Ground-state bootstrap of a circuit of five Josephson junctions on four islands

Superconducting islands 1, 2, 3 and 4 and the ground, 0, are joined by the junctions 1–3, 2–0, 2–4 (flux phase π), 3–0 and 4–0. A junction of the default area, 1, has capacitance C and Josephson energy 4, in units of e²/2C. A further capacitance 0.5C joins 1–4. H = 4nᵀc⁻¹n + V, where c is the capacitance matrix in units of C, nⱼ = −i ∂/∂φⱼ counts Cooper pairs, with no cut-off, and
  V = −4 cos φ₂ − 4 cos φ₃ − 4 cos φ₄ − 4 cos(φ₁ − φ₃) + 4 cos(φ₂ − φ₄).
Bound the ground energy E₀ on both sides.

Bounds, including derived ones, are rounded outwards (lower ones down, upper ones up). Gaps and growth factors come from the printed numbers.

Here c = [1.5, 0, −1, −0.5; 0, 2, 0, −1; −1, 0, 2, 0; −0.5, −1, 0, 2.5], so the charging energy is (32n₁² + 8n₁n₂ + 32n₁n₃ + 16n₁n₄ + 18n₂² + 4n₂n₃ + 16n₂n₄ + 22n₃² + 8n₃n₄ + 16n₄²)/7. The ground state is invariant under (φ₁, φ₂, φ₃, φ₄) → (−φ₁, −φ₂, −φ₃, −φ₄). For an angle θ, write i[H, θ] = 2κm with [θ, m] = i, and V′ = i[m, V]. The stationarity of m sin tθ is the recursion 2κt⟨m cos tθ m⟩ = ⟨V′ sin tθ⟩ − ½κt³⟨cos tθ⟩. For instance, at t = 1:
  θ = φ₁ − φ₃: κ = 22/7, m = (8n₁ + n₂ − 3n₃ + 2n₄)/11, V′ = (4 sin φ₂ − 12 sin φ₃ + 8 sin φ₄ + 44 sin(φ₁ − φ₃) + 4 sin(φ₂ − φ₄))/11
    ⟨m cos θ m⟩ = (154 + 42⟨cos φ₁⟩ − 121⟨cos(φ₁ − φ₃)⟩ − 14⟨cos(φ₁ + φ₂ − φ₃)⟩ − 28⟨cos(φ₁ − φ₃ + φ₄)⟩ + 28⟨cos(φ₁ − φ₃ − φ₄)⟩ − 42⟨cos(φ₁ − 2φ₃)⟩ + 14⟨cos(φ₁ − φ₂ − φ₃)⟩ − 154⟨cos(2φ₁ − 2φ₃)⟩ − 14⟨cos(φ₁ + φ₂ − φ₃ − φ₄)⟩ + 14⟨cos(φ₁ − φ₂ − φ₃ + φ₄)⟩)/484
  θ = φ₂: κ = 18/7, m = (2n₁ + 9n₂ + n₃ + 4n₄)/9, V′ = (36 sin φ₂ + 4 sin φ₃ + 16 sin φ₄ + 4 sin(φ₁ − φ₃) − 20 sin(φ₂ − φ₄))/9
    ⟨m cos θ m⟩ = (126 − 81⟨cos φ₂⟩ − 70⟨cos φ₄⟩ − 126⟨cos 2φ₂⟩ − 14⟨cos(φ₂ + φ₃)⟩ − 56⟨cos(φ₂ + φ₄)⟩ + 56⟨cos(φ₂ − φ₄)⟩ + 14⟨cos(φ₂ − φ₃)⟩ − 14⟨cos(φ₁ + φ₂ − φ₃)⟩ + 14⟨cos(φ₁ − φ₂ − φ₃)⟩ + 70⟨cos(2φ₂ − φ₄)⟩)/324

For a real periodic F, H is the local energy ε = (H exp F)/exp F plus a positive form in the operators ∂ⱼ − ∂ⱼF. Take
  F = 0.7 cos φ₂ + 0.6 cos φ₃ + 0.7 cos φ₄ + 0.6 cos(φ₁ − φ₃) − 0.7 cos(φ₂ − φ₄)
  ∂₁F = −0.6 sin(φ₁ − φ₃)
  ∂₂F = −0.7 sin φ₂ + 0.7 sin(φ₂ − φ₄)
  ∂₃F = −0.6 sin φ₃ + 0.6 sin(φ₁ − φ₃)
  ∂₄F = −0.7 sin φ₄ − 0.7 sin(φ₂ − φ₄)
  ε = (−2066 − 216 cos φ₁ − 1148 cos φ₂ − 1480 cos φ₃ − 1190 cos φ₄ − 1480 cos(φ₁ − φ₃) + 441 cos 2φ₂ + 84 cos(φ₂ + φ₃) + 392 cos(φ₂ + φ₄) + 1148 cos(φ₂ − φ₄) − 84 cos(φ₂ − φ₃) + 396 cos 2φ₃ + 168 cos(φ₃ + φ₄) − 168 cos(φ₃ − φ₄) + 392 cos 2φ₄ + 84 cos(φ₁ + φ₂ − φ₃) + 168 cos(φ₁ − φ₃ + φ₄) − 168 cos(φ₁ − φ₃ − φ₄) + 216 cos(φ₁ − 2φ₃) − 84 cos(φ₁ − φ₂ − φ₃) − 490 cos(2φ₂ − φ₄) + 84 cos(φ₂ + φ₃ − φ₄) − 392 cos(φ₂ − 2φ₄) − 84 cos(φ₂ − φ₃ − φ₄) + 396 cos(2φ₁ − 2φ₃) + 84 cos(φ₁ + φ₂ − φ₃ − φ₄) − 84 cos(φ₁ − φ₂ − φ₃ + φ₄) + 441 cos(2φ₂ − 2φ₄))/700
A sum of squares proves ε ≥ −8.3, so E₀ ≥ −8.3.

At level L, an operator O combines products of up to L of V's exponentials, and of up to L − 1 with one nⱼ. Every state has ⟨O†O⟩ ≥ 0, and the ground state is stationary and has ⟨O†[H, O]⟩ ≥ 0 too. The least and greatest ⟨H⟩ that they allow bound E₀, by exactly checked semidefinite duals. The gap is from the lower bound to the best trial energy, relative to the energy gained from V, −E₀ ≈ 6.57.

L | operators | lower, from ⟨O†O⟩ alone | lower | upper | gap | seconds
1 | 15 | −7.92 | −7.40 | none | 0.13 | 0.1
2 | 99 | −6.69 | −6.591 | −4.26 | 0.0030 | 82

Trial states give E₀ ≤ −4.86 (a product state) and E₀ ≤ −6.571 (all |nⱼ| ≤ 6). With constraints left out at level 2:

restriction | lower | distance from the best trial energy grows by
only multiples of one term's angle | −6.609 | ×1.9
no new operator uses φ₁ − φ₃ | −6.81 | ×12
no new operator uses φ₂ − φ₄ | −6.640 | ×3.5

The constraints bound other means too. The last two columns are uncertified.

mean of | certified at level 2, with ⟨H⟩ ≤ the trial energy | an optimum of ⟨O†O⟩ ≥ 0 at level 1 | product state
cos(φ₁ − φ₃) | [0.653, 0.697] | 0.70 | 0.36
cos φ₂ | [0.24, 0.38] | 0.37 | 0.47

With a flux phase of 0 on junction 2–4 instead, level 2 and a trial state put E₀ in [−10.468, −10.445], lower by at least 3.85. The harmonic approximation min V + ½Σω, with min V ≈ −14 and ω ≈ 3.15, 4.00, 4.70, 5.66, gives −5.245, which is provably too high.